Bose–Bose mixture on the triangular superlattice at filling 3/4 + 1/4

Each site of the infinite triangular superlattice (a triangular lattice with A on one of its three sublattices and B on the others) holds any number of bosons a and b, with n = n_a + n_b. An A site (1/3 of all) has 6 AB bonds, and a B site has 3 AB bonds and 3 BB bonds.
H = −Σ_AB K_ij − 3 Σ_BB K_ij + Σ u_i, with K_ij = a_i†a_j + ¼b_i†b_j + h.c. and u = 30n_a(n_a − 1) + 30n_b(n_b − 1) − 30n_a n_b, to which B sites add −40n.
Bound e, the lowest energy per site at mean density ⟨n_a⟩ = 3/4 and ⟨n_b⟩ = 1/4.

Bounds and percentage ranges are rounded outwards (lower ends down, upper ends up). Gaps and other percentages come from the printed numbers.

Anderson's bound writes H as a sum of overlapping cluster Hamiltonians h, each at least its lowest level. A chemical potential handles the density: replacing u by v = u + 20.2n_a + 74.5n_b shifts e by 33.775. Each h conserves N = Σ n, so small N can be diagonalized (levels at or near the minimum are rounded down, to certified floors). For the tail of large N, h is bounded by a sum of one-site floors, since K_ij ≤ κ_i + κ_j with κ = n_a + ¼n_b, and minimizing over the composition gives u ≥ (15/2)n² − 30n before the shift on B. Of the coefficients of n_a and n_b, the lower is used for n.
An AB bond, from A to B, has h = −K₁₂ + (1/6)v₁ + (1/12)v₂. On |0, ab⟩, |b, a⟩, |a, b⟩, |ab, 0⟩ it is [−1.275, −1/4, −1, 0; −1/4, 323/30, 0, −1; −1, 0, 749/120, −1/4; 0, −1, −1/4, 647/60]. For N = 0…4 the lowest levels, with their (N_a, N_b), are 0, −1.842 (1, 0), −1.411 (1, 1), −1.081 (2, 1), 1.81 (3, 1), and none is below 3.935 from there to N = 10. For whole n the floor is 1.25n² − (79/30)n ≥ 5n − 11.65 on A and 0.625n² − 5.15n ≥ 5n − 41.2 on B, so h ≥ 5N − 52.85, which is at least 2.15 from N = 11 on.
A BB bond has h = −3K₁₂ + ¼(v₁ + v₂). On |ab, a⟩, |a², b⟩, |a²b, 0⟩ (symmetrized) it is [−9.525, −3√2, −3√2; −3√2, 13.725, −3/4; −3√2, −3/4, −1.275]. For N = 0…8 the lowest levels, with their (N_a, N_b), are 0, −7.95 (1, 0), −12.005 (2, 0), −12.005 (2, 1), −11.085 (3, 1), −12.0118 (3, 2), −8.149 (4, 2), −1.499 (4, 3), 6.617 (5, 3), and none is below 13.448 from there to N = 15. For whole n the floor is 1.875n² − 15.45n ≥ 13n − 107.6 on each end, so h ≥ 13N − 215.2, which is at least −7.2 from N = 16 on.
So e ≥ −33.775 + 2 × (−1.842) − 12.0118 ≥ −49.471.

Trial states bound e from above. The best Gutzwiller product of one-site states that was found has probabilities P(0), P(1), … ≈ 0.961, 0.039, <0.001, … with |⟨a⟩| = 0.20 and |⟨b⟩| = 0.01 on A, and 0.030, 0.571, 0.290, 0.107, 0.002, <0.001, … with |⟨a⟩| = 0.60 and |⟨b⟩| = 0.47 on B. From its unrounded amplitudes, on-site energy −43.518 and hopping −2.945 give e ≤ −46.463. Products of clusters of 2 and 1 sites, holding 1/3 of the BB bonds, give −46.601. Those of 3 and 1 sites, holding 4/9 of the BB bonds, give −46.651.

In the table, a cluster's bonds first have equal weights within a class, each with its share of its ends. Then each u, n_a, n_b and bond gets its own weight. The chemical potential is optimized for every entry. Sectors up to the listed N are certified one by one, on symmetric states, which hold the lowest level by Perron–Frobenius. Gaps from the reweighted bounds to −46.651 are relative to T = 3.08, the size of the hopping energy in the cluster product.
clusters | sites | N ≤ | states in the largest sector | e ≥ (equal) | e ≥ (reweighted) | gap | seconds
bonds | 2, 2 | 18 | 100 | −49.466 | −48.885 | 73% | 3
triangles | 3 | 25 | 4802 | −48.528 | −48.528 | 61% | 26

At the optimum the 3-site cluster has N = 2, 3 and 5 with weights 0.50, 0.25 and 0.25. Thus −48.528 ≤ e ≤ −46.651, and the Gutzwiller bound is too high by 6.1% to 68% of T.

With the hopping scaled by s, using reweighted bonds:
s | e ≥ | Gutzwiller e ≤
1/4 | −45.586 | −45.180
1/2 | −46.460 | −45.445
3/4 | −47.574 | −45.851
5/4 | −50.353 | −47.329
3/2 | −51.945 | −48.429
2 | −55.398 (limited by the tail) | −51.111
As e is concave in s, the true hopping energy at s = 1 is at least (−55.398 + 46.651)/1 = −8.747 and at most (−46.651 + 45.586)/0.75 = −1.42.